Ground state of 14 particles with the inverse-cube repulsion 1/r³ on a sphere under gravity

14 identical classical particles lie on the sphere ρ² + z² = 1, each with the energy U = (1 + z) (ρ is the distance from the z axis). Each of the 91 pairs adds v = 1/r³, with r the straight-line distance. Enclose the lowest energy E₀ over all configurations.

Bounds are rounded outwards (lower ones down, upper ones up). Gaps come from the printed bounds, and shares of the gap are rounded so that they add up.

The tangent in r² at r = 1.47 gives v ≥ 0.78702 − 0.21853r² (rounded outwards). All points lie in a ball of squared radius 1, so Σ_pairs r² ≤ 196, while U ≥ 0, and E₀ ≥ 28.7.

The best of 600 numerical descents (point group C6v), with its particles grouped by place on the meridian, and with distances and energies from the unrounded positions:
particles | ρ | z | azimuths φ (°) | nearest r | ΣU | Σv within
1 | 0 | 1 | – | 1.089 | 2.00 | 0
6 | 0.913 | 0.407 | 0 60 120 180 240 300 | 0.913 | 8.44 | 9.88
6 | 0.874 | −0.486 | 30 90 150 210 270 330 | 0.874 | 3.08 | 11.28
1 | 0 | −1 | – | 1.014 | 0 | 0
Pairs between rows add 4.65 (1 with 2), 1.17 (1 with 3), 0.13 (1 with 4), 16.64 (2 with 3), 1.27 (2 with 4), 5.76 (3 with 4). The total, verified and rounded up, gives E₀ ≤ 64.30.

Let K(x, x′) = Σ_m K_m(s, s′) cos m(φ − φ′), s being the place on the meridian. If each K_m is a positive semidefinite form in a few functions of s, then Σ_ij K, with i = j included, is a sum of squares. Subtracting it and sharing the one-body terms among the pairs gives E₀ ≥ 91 min [v − 2K(x, x′) + W(x) + W(x′)] with W = [U − K(x, x)]/13. With functions adapted to the trial configuration above, a semidefinite program picks K at sampled positions, and the minimum is then bounded rigorously on small cells that cover all positions. Its dual, the relaxed optimum, is a pair distribution that no configuration need have. The table gives its (uncertified) particle count and mean z in zones cut midway between the rows above. Gaps are relative to 14a|v′(a)| = 55.2, with a = 0.913 the median nearest distance.
functions for m = 0, 1, … | relaxed optimum | lower bound | gap | seconds
3 2 1 | 1.21 at 0.97, 3.87 at 0.41, 5.44 at −0.18, 3.48 at −0.99 | 45.5 | 34% | 7.0
5 3 2 1 | 1 at 0.93, 6.01 at 0.33, 5.79 at −0.46, 1.2 at −0.89 | 58.88 | 9.8% | 6.9
7 5 3 3 2 1 | 0.97 at 0.88, 6.02 at 0.39, 6.18 at −0.5, 0.83 at −0.92 | 62.80 | 2.7% | 7.0
10 7 6 5 4 3 3 2 | 1.08 at 0.92, 5.65 at 0.41, 6.05 at −0.43, 1.22 at −0.92 | 63.64 | 1.2% | 8.7
13 10 9 8 7 6 5 4 4 3 2 | 1.04 at 0.92, 5.86 at 0.4, 5.95 at −0.45, 1.15 at −0.93 | 63.75 | 1.0% | 13

A harmonic costs nothing on a thin ring where its own sum vanishes. On the trial's first row of 6, the unrounded angles give Σ_ij cos m(φ − φ′) = 0, 0, 0, 0, 0, 36, 0, 0, 0, 0 for m = 1 to 10. Of the best kernel's gap of 0.55 (with shares from unrounded values), 27% is the trial's Σ_ij K, led by m = 0 (24%). Passing from sampled positions to whole cells loses 7%, and the rest is pairs above the minimum.

The number n of particles with z > 0 is 7 in the trial and 6.60 in the best kernel's relaxed optimum. Adding up the table's zones by their means would give 6.90, but the cut runs through a zone. Once n is fixed, pairs with two, one or no particles there can have separate minima. For n = 7 a new kernel gives 21 × 0.70071 + 49 × 0.70062 + 21 × 0.70058 ≥ 63.75. One more kernel is made for n = 0 to 6 together and one for n = 8 to 14 together (36 s in all), and each n takes the best bound from any kernel, the earlier ones included:
n | E, at least
0 to 8 | 63.75
9 | 63.76
10 | 63.77
11 | 63.78
12 | 63.79
13 | 63.80
14 | 63.81
No value of n is ruled out. In all, 63.75 ≤ E₀ ≤ 64.30, a gap of 1.0% against the tangent's 64%.